A local average in the Ising ferromagnet in a field on a two-dimensional net with coordination 4 and 5

The infinite net has sites A, B and C in each cell (x,y). The bonds are A–A(0,1), A–B(−1,0), A–C, A–C(0,−1), B–B(0,1), B–C, B–C(0,−1) and their translates, where a bare letter means cell 0. Each site has a spin + or −, and δᵢⱼ is 1 for equal spins and 0 otherwise, while uᵢ is 1 for + and 0 for −. The Boltzmann weight has a factor (4/3)^δᵢⱼ for each bond and (5/3)^uᵢ for each site. Up to a shift of the energy's zero, that is H = −ΣJσᵢσⱼ − hΣσᵢ with βJ = 0.144 and βh = 0.255. Bound ⟨uᵢ⟩ on site A, averaged over the lattice's symmetries, in any periodic Gibbs state.

Bounds are rounded outwards (lower ones down, upper ones up), and the gaps between them come from the printed numbers.

Averaging over lattice symmetries keeps a state Gibbs. In a Gibbs state any finite set of free sites has Boltzmann probabilities given its boundary (the Dobrushin–Lanford–Ruelle equations), but the boundary's distribution is unknown. So any quantity's average lies between its least and greatest conditional mean, and terms that average to zero by symmetry may be added to it first. The tables give these conditional means, with one boundary state for each distinct row of means, and in each ⟨X⟩ is the wanted average.

Let site 0 = A be free, with the boundary 1 = A(0,1), 2 = A(0,−1), 3 = B(−1,0), 4 = C, 5 = C(0,−1). Take X = u₀ and Y = (u₁ + u₂ + u₃)/3. By symmetry ⟨X⟩ = ⟨Y⟩.
boundary | odds +:− | X | Y | X + (2/3)(X − Y) | X + (2/7)(X − Y)
+++++ | 5120:729 | 0.8754 | 1 | 0.792 | 0.8398
++++− | 320:81 | 320/401 | 1 | 0.663 | 0.740
+++−− | 20:9 | 20/29 | 1 | 0.483 | 0.601
++−++ | 320:81 | 320/401 | 2/3 | 0.886 | 0.836
++−+− | 20:9 | 20/29 | 2/3 | 0.705 | 0.696
++−−− | 5:4 | 5/9 | 2/3 | 0.481 | 0.524
+−−++ | 20:9 | 20/29 | 1/3 | 0.927 | 0.791
+−−+− | 5:4 | 5/9 | 1/3 | 0.704 | 0.619
+−−−− | 45:64 | 45/109 | 1/3 | 457/981 | 0.436
−−−++ | 5:4 | 5/9 | 0 | 0.926 | 0.714
−−−+− | 45:64 | 45/109 | 0 | 0.688 | 0.531
−−−−− | 405:1024 | 0.283 | 0 | 0.472 | 0.364
X + (2/3)(X − Y) is least at +−−−−, so ⟨X⟩ ≥ 457/981. X + (2/7)(X − Y) is greatest at +++++, so ⟨X⟩ ≤ 0.8398.

Using every such identity gives a linear program for the boundary states' probabilities. Each row below adds one set of free sites, which replaces any that it contains. Gaps are relative to |⟨uᵢ⟩ − 1/2|, the distance from random states, which is 0.258 at the last row's midpoint.
region added | unknowns | ⟨uᵢ⟩ ≥ | ⟨uᵢ⟩ ≤ | gap | time
each single site | 27 | 0.716 | 0.782 | 26% | 0.02 s
C(0,−1), A | 64 | 0.732 | 0.771 | 15% | 0.02 s
A, A(0,1) | 136 | 0.748 | 0.764 | 6.2% | 0.04 s
B(−1,0), A | 212 | 0.748 | 0.764 | 6.2% | 0.08 s
C(0,−1), A, C | 188 | 0.748 | 0.764 | 6.2% | 0.06 s
C(0,−1), A, B | 260 | 0.751 | 0.763 | 4.7% | 0.1 s
C(0,−1), A, B, C | 172 | 0.751 | 0.763 | 4.7% | 0.05 s
C(0,−1), A, B, C, A(0,1) | 332 | 0.7551 | 0.7610 | 2.3% | 0.3 s
C(0,−1), A, B, C, A(0,1), C(0,1) | 332 | 0.7551 | 0.7609 | 2.2% | 0.5 s
C(0,−1), A, B, C, A(0,1), B(0,1), C(0,1) | 152 | 0.7551 | 0.7608 | 2.2% | 0.1 s

In row 9, the range is [0.4751, 0.8286] from one region and its own symmetries alone, [0.7400, 0.7648] with identities between single sites and [0.7551, 0.7610] with those between pairs. The largest shifts, in total variation, that each neighbour alone can cause in a site's distribution sum to as much as 5×140/981 ≈ 0.714, so Dobrushin's criterion proves the Gibbs state unique. With the weight (4/3)^(δᵢⱼ) changed to w^(δᵢⱼ), row 9 gives [0.6573, 0.6576] at w = 11/10, [0.6959, 0.6973] at w = 6/5, [0.8910, 0.9080] at w = 5/3 and [0.9826, 0.9916] at w = 5/2.